Ground-state bootstrap of three planar rotors with antiferromagnetic coupling

The angles φⱼ have period 2π, and nⱼ = −i ∂/∂φⱼ has no cut-off. H = n₁² + 0.5n₂² + n₃² + V, with
  V = −6 cos φ₁ − 6 cos φ₂ − 6 cos φ₃ + 0.5 cos(φ₁ − φ₂) + 0.5 cos(φ₂ − φ₃).
Bound the ground energy E₀ on both sides.

Bounds, including derived ones, are rounded outwards (lower ones down, upper ones up). Gaps and growth factors come from the printed numbers.

The ground state is invariant under (φ₁, φ₂, φ₃) → (−φ₁, −φ₂, −φ₃) and (φ₁, φ₃) → (φ₃, φ₁). For an angle θ, write i[H, θ] = 2κm with [θ, m] = i, and V′ = i[m, V]. The stationarity of m sin tθ is the recursion 2κt⟨m cos tθ m⟩ = ⟨V′ sin tθ⟩ − ½κt³⟨cos tθ⟩. For instance, at t = 1:
  θ = φ₁: κ = 1, m = n₁, V′ = 6 sin φ₁ − 0.5 sin(φ₁ − φ₂)
    ⟨m cos θ m⟩ = 1.5 − 0.25⟨cos φ₁⟩ − 0.125⟨cos φ₂⟩ − 1.5⟨cos 2φ₁⟩ + 0.125⟨cos(2φ₁ − φ₂)⟩
  θ = φ₁ − φ₂: κ = 1.5, m = (2n₁ − n₂)/3, V′ = (24 sin φ₁ − 12 sin φ₂ − 3 sin(φ₁ − φ₂) + sin(φ₂ − φ₃))/6
    ⟨m cos θ m⟩ = (−3 + 12⟨cos φ₁⟩ + 24⟨cos φ₂⟩ − ⟨cos(φ₁ − φ₃)⟩ − 9⟨cos(φ₁ − φ₂)⟩ − 24⟨cos(2φ₁ − φ₂)⟩ − 12⟨cos(φ₁ − 2φ₂)⟩ + 3⟨cos(2φ₁ − 2φ₂)⟩ + ⟨cos(φ₁ − 2φ₂ + φ₃)⟩)/36
  θ = φ₂: κ = 0.5, m = n₂, V′ = 6 sin φ₂ + 0.5 sin(φ₁ − φ₂) − 0.5 sin(φ₂ − φ₃)
    ⟨m cos θ m⟩ = 3 − 0.25⟨cos φ₁⟩ − 0.25⟨cos φ₂⟩ − 0.25⟨cos φ₃⟩ − 3⟨cos 2φ₂⟩ + 0.25⟨cos(φ₁ − 2φ₂)⟩ + 0.25⟨cos(2φ₂ − φ₃)⟩

For a real periodic F, H is the local energy ε = (H exp F)/exp F plus a positive form in the operators ∂ⱼ − ∂ⱼF. Take
  F = 1.6 cos φ₁ + 2.3 cos φ₂ + 1.6 cos φ₃ − 0.1 cos(φ₁ − φ₂) − 0.1 cos(φ₂ − φ₃)
  ∂₁F = −1.6 sin φ₁ + 0.1 sin(φ₁ − φ₂)
  ∂₂F = −2.3 sin φ₂ − 0.1 sin(φ₁ − φ₂) + 0.1 sin(φ₂ − φ₃)
  ∂₃F = −1.6 sin φ₃ − 0.1 sin(φ₂ − φ₃)
  ε = −3.8975 − 4.285 cos φ₁ − 4.53 cos φ₂ − 4.285 cos φ₃ + 1.28 cos 2φ₁ − 0.005 cos(φ₁ − φ₃) + 0.35 cos(φ₁ − φ₂) + 1.3225 cos 2φ₂ + 0.35 cos(φ₂ − φ₃) + 1.28 cos 2φ₃ − 0.16 cos(2φ₁ − φ₂) − 0.115 cos(φ₁ − 2φ₂) − 0.115 cos(2φ₂ − φ₃) − 0.16 cos(φ₂ − 2φ₃) + 0.0075 cos(2φ₁ − 2φ₂) + 0.005 cos(φ₁ − 2φ₂ + φ₃) + 0.0075 cos(2φ₂ − 2φ₃)
A sum of squares proves ε ≥ −13.07, so E₀ ≥ −13.07.

At level L, an operator O combines products of up to L of V's exponentials, and of up to L − 1 with one nⱼ. Every state has ⟨O†O⟩ ≥ 0, and the ground state is stationary and has ⟨O†[H, O]⟩ ≥ 0 too. The least and greatest ⟨H⟩ that they allow bound E₀, by exactly checked semidefinite duals. The gap is from the lower bound to the best trial energy, relative to the zero-point energy, E₀ − min V ≈ 4.28.

L | operators | lower, from ⟨O†O⟩ alone | lower | upper | gap | seconds
1 | 14 | −13.02 | −12.98 | none | 0.062 | 0.08
2 | 78 | −12.727 | −12.7180 | −12.10 | 6.1×10⁻⁴ | 2

Trial states give E₀ ≤ −12.7112 (a product state) and E₀ ≤ −12.7154 (all |nⱼ| ≤ 9). With constraints left out at level 2:

restriction | lower | distance from the best trial energy grows by
no exponential multiplies an nⱼ | −12.760 | ×17
only multiples of one term's angle | −12.7180 | ×1.0
⟨O†[H, O]⟩ ≥ 0 only at level 1, stationarity kept | −12.727 | ×4.5
no new operator uses φ₁ or φ₃ | −12.730 | ×5.6
no new operator uses φ₁ − φ₂ or φ₂ − φ₃ | −12.7181 | ×1.0

The constraints bound other means too. The last two columns are uncertified.

mean of | certified at level 2, with ⟨H⟩ ≤ the trial energy | an optimum of ⟨O†O⟩ ≥ 0 at level 1 | product state
cos(φ₁ − φ₂) | [0.74653, 0.74751] | 0.75 | 0.76
cos φ₁ | [0.84911, 0.84995] | 0.85 | 0.85
cos φ₂ | [0.88850, 0.88935] | 0.89 | 0.89
n₁² | [0.7645, 0.7688] | 0.65 | 0.77
n₁n₂ | [0.03529, 0.03616] | 0.031 | 0 within 10⁻⁴

By the table and symmetry, the mean of 0.5 cos(φ₁ − φ₂) and of 0.5 cos(φ₂ − φ₃) is provably positive, so those terms are frustrated. O = 0.1 sin φ₁ − sin φ₂ + 0.1 sin φ₃ has zero mean, ⟨O[H, O]⟩ ≤ 0.422 and ⟨O²⟩ ≥ 0.194, so E₁ − E₀ ≤ 2.176 (diagonalization gives 2.111). The harmonic approximation min V + ½Σω, with min V ≈ −17 and ω ≈ 2.20, 3.32, 3.34, gives −12.57, which is provably too high.